Anticommuting sets for a cluster–Ising model on an infinite chain of period three

Each site has a spin ½ with Pauli matrices X, Y, Z, and a string is a product of these. H is the sum of h over all shifts of the site numbers by multiples of 3. Enclose the ground-state energy per cell, e₀, for
  (a) h = −Z₃X₄Z₅ − Z₁X₂Z₃ − 2Z₂X₃Z₄ − 3X₁X₂ − 2X₂X₃ − 3X₃X₄
  (b) h = −4Z₃X₄Z₅ − 3Z₁X₂Z₃ − 3Z₂X₃Z₄ + 3Z₁Z₂ − Z₂Z₃ − Z₃Z₄
  (c) h = −2Z₃X₄Z₅ − 3Z₁X₂Z₃ − 2Z₂X₃Z₄ + X₁X₂ + X₂X₃ + X₃X₄

Bounds are rounded outwards (lower ones down, upper ones up). Percentages come from the rounded numbers as printed.

(a) Giving each term its own lowest eigenvalue, e₀ ≥ −12. After averaging the state over shifts, a string and its shifts have the same mean. These terms anticommute:
  Z₃X₄Z₅ with X₂X₃, X₃X₄, X₄X₅, X₅X₆
  Z₁X₂Z₃ with X₁X₂, X₂X₃, X₃X₄
  Z₂X₃Z₄ with X₁X₂, X₂X₃, X₃X₄, X₄X₅
  X₃X₄ with Z₄X₅Z₆
A sum Σ aP of mutually anticommuting strings squares to Σ a², so it is at least −√(Σ a²). Splitting the terms into such groups,
  −3X₁X₂ − Z₁X₂Z₃ ≥ −√(9 + 1) = −√10
  −2X₂X₃ − Z₃X₄Z₅ ≥ −√(4 + 1) = −√5
  −3X₃X₄ − 2Z₂X₃Z₄ ≥ −√(9 + 4) = −√13
and e₀ ≥ −√5 − √10 − √13 ≥ −9.0039.

Putting a = ⟨P⟩ gives Σ⟨P⟩² ≤ 1 on any such set. These inequalities can be added with weights, even where the sets overlap. The weighted sets
  2 × {Z₁X₂Z₃, X₃X₄}
  3 × {Z₂X₃Z₄, X₁X₂}
  1 × {Z₂X₃Z₄, X₃X₄}
  2 × {Z₃X₄Z₅, X₂X₃}
add up to 2⟨Z₃X₄Z₅⟩² + 2⟨Z₁X₂Z₃⟩² + 4⟨Z₂X₃Z₄⟩² + 3⟨X₁X₂⟩² + 2⟨X₂X₃⟩² + 3⟨X₃X₄⟩² ≤ 8. By Cauchy–Schwarz, with each squared coupling divided by its coefficient in that sum,
  ⟨h⟩² ≤ 8·(1/2 + 1/2 + 4/4 + 9/3 + 4/2 + 9/3) = 80,
so e₀ ≥ −4√5 ≥ −8.9443.

For an upper bound, take the state (unnormalized, with Z = 1 on ↑), repeated every three sites:
  5|↑↑↑⟩ − 6|↑↑↓⟩ − 5|↑↓↑⟩ + 6|↑↓↓⟩ − 6|↓↑↑⟩ + 5|↓↑↓⟩ + 6|↓↓↑⟩ − 5|↓↓↓⟩ on sites 2, 3 and 4, with ⟨X₂⟩ = ⟨X₄⟩ = −60/61, ⟨Z₂⟩ = ⟨Z₄⟩ = ⟨X₂Z₃⟩ = ⟨Z₃X₄⟩ = 0, ⟨X₂X₃⟩ = ⟨X₃X₄⟩ = 60/61, ⟨Z₂X₃Z₄⟩ = 11/61
A term's mean is the product of its parts' means in the blocks. This gives ⟨h⟩ = −2·(11/61) − 3·(−60/61)·(−60/61) − 2·(60/61) − 3·(60/61) ≤ −8.1811.

Hence −8.9443 ≤ e₀ ≤ −8.1811, a gap of 9.3% of the trial energy's depth below the spectrum's mean (at 0). A ring of 12 sites gives −8.285 (uncertified).

(b) Term by term, e₀ ≥ −15. These terms anticommute:
  Z₃X₄Z₅ with Z₃Z₄, Z₄Z₅
  Z₁X₂Z₃ with Z₁Z₂, Z₂Z₃
  Z₂X₃Z₄ with Z₂Z₃, Z₃Z₄
Grouping the terms,
  −3Z₁X₂Z₃ − Z₂Z₃ ≥ −√(9 + 1) = −√10
  −3Z₂X₃Z₄ − Z₃Z₄ ≥ −√(9 + 1) = −√10
  −4Z₃X₄Z₅ + 3Z₄Z₅ ≥ −√(16 + 9) = −5
and e₀ ≥ −5 − 2√10 ≥ −11.3246.

The weighted sets
  3 × {Z₁X₂Z₃, Z₁Z₂}
  2 × {Z₂X₃Z₄, Z₂Z₃}
  1 × {Z₂X₃Z₄, Z₃Z₄}
  1 × {Z₃X₄Z₅, Z₃Z₄}
  3 × {Z₃X₄Z₅, Z₄Z₅}
add up to 4⟨Z₃X₄Z₅⟩² + 3⟨Z₁X₂Z₃⟩² + 3⟨Z₂X₃Z₄⟩² + 6⟨Z₁Z₂⟩² + 2⟨Z₂Z₃⟩² + 2⟨Z₃Z₄⟩² ≤ 10. By Cauchy–Schwarz,
  ⟨h⟩² ≤ 10·(16/4 + 9/3 + 9/3 + 9/6 + 1/2 + 1/2) = 125,
so e₀ ≥ −5√5 ≥ −11.1804.

For an upper bound, start from the uniform mixture with Z₁X₂Z₃ = Z₂X₃Z₄ = Z₃X₄Z₅ = 1, repeated every three sites. With c = cos θ and s = sin θ, U = exp(iθG/2) has U†PU = cP + i·sPG if P anticommutes with G. Apply U, with all its repeats, for
  G = Z₃Y₄, c₁ = 12/13, s₁ = −5/13
Only products of the fixed strings have nonzero means in the starting state, so ⟨Z₃X₄Z₅⟩ = ⟨Z₁X₂Z₃⟩ = c₁ = 12/13, ⟨Z₂X₃Z₄⟩ = 1, ⟨Z₁Z₂⟩ = s₁ = −5/13, ⟨Z₂Z₃⟩ = ⟨Z₃Z₄⟩ = 0. This gives ⟨h⟩ = −4·(12/13) − 3·(12/13) − 3 + 3·(−5/13) = −138/13 ≤ −10.6153.

Hence −11.1804 ≤ e₀ ≤ −10.6153, a gap of 5.3% of the trial energy's depth below the spectrum's mean (at 0). A ring of 12 sites gives −10.785.

(c) Term by term, e₀ ≥ −10. These terms anticommute:
  Z₃X₄Z₅ with X₂X₃, X₃X₄, X₄X₅, X₅X₆
  Z₁X₂Z₃ with X₁X₂, X₂X₃, X₃X₄
  Z₂X₃Z₄ with X₁X₂, X₂X₃, X₃X₄, X₄X₅
  X₃X₄ with Z₄X₅Z₆
Grouping the terms,
  X₁X₂ − 3Z₁X₂Z₃ ≥ −√(1 + 9) = −√10
  X₂X₃ − 2Z₂X₃Z₄ ≥ −√(1 + 4) = −√5
  X₃X₄ − 2Z₃X₄Z₅ ≥ −√(1 + 4) = −√5
and e₀ ≥ −2√5 − √10 ≥ −7.6345.

The weighted sets
  2 × {Z₁X₂Z₃, X₁X₂}
  7 × {Z₁X₂Z₃, X₃X₄}
  5 × {Z₂X₃Z₄, X₁X₂}
  1 × {Z₂X₃Z₄, X₂X₃}
  6 × {Z₃X₄Z₅, X₂X₃}
add up to 6⟨Z₃X₄Z₅⟩² + 9⟨Z₁X₂Z₃⟩² + 6⟨Z₂X₃Z₄⟩² + 7⟨X₁X₂⟩² + 7⟨X₂X₃⟩² + 7⟨X₃X₄⟩² ≤ 21. By Cauchy–Schwarz,
  ⟨h⟩² ≤ 21·(4/6 + 9/9 + 4/6 + 1/7 + 1/7 + 1/7) = 58,
so e₀ ≥ −√58 ≥ −7.6158.

For an upper bound, take the uniform mixture with Z₁X₂Z₃ = Z₂X₃Z₄ = Z₃X₄Z₅ = 1, repeated every three sites. Only products of the fixed strings have nonzero means, so ⟨X₁X₂⟩ = ⟨X₂X₃⟩ = ⟨X₃X₄⟩ = 0. This gives ⟨h⟩ = −2 − 3 − 2 = −7.

Hence −7.6158 ≤ e₀ ≤ −7, a gap of 8.8% of the trial energy's depth below the spectrum's mean (at 0). A ring of 12 sites gives −7.165.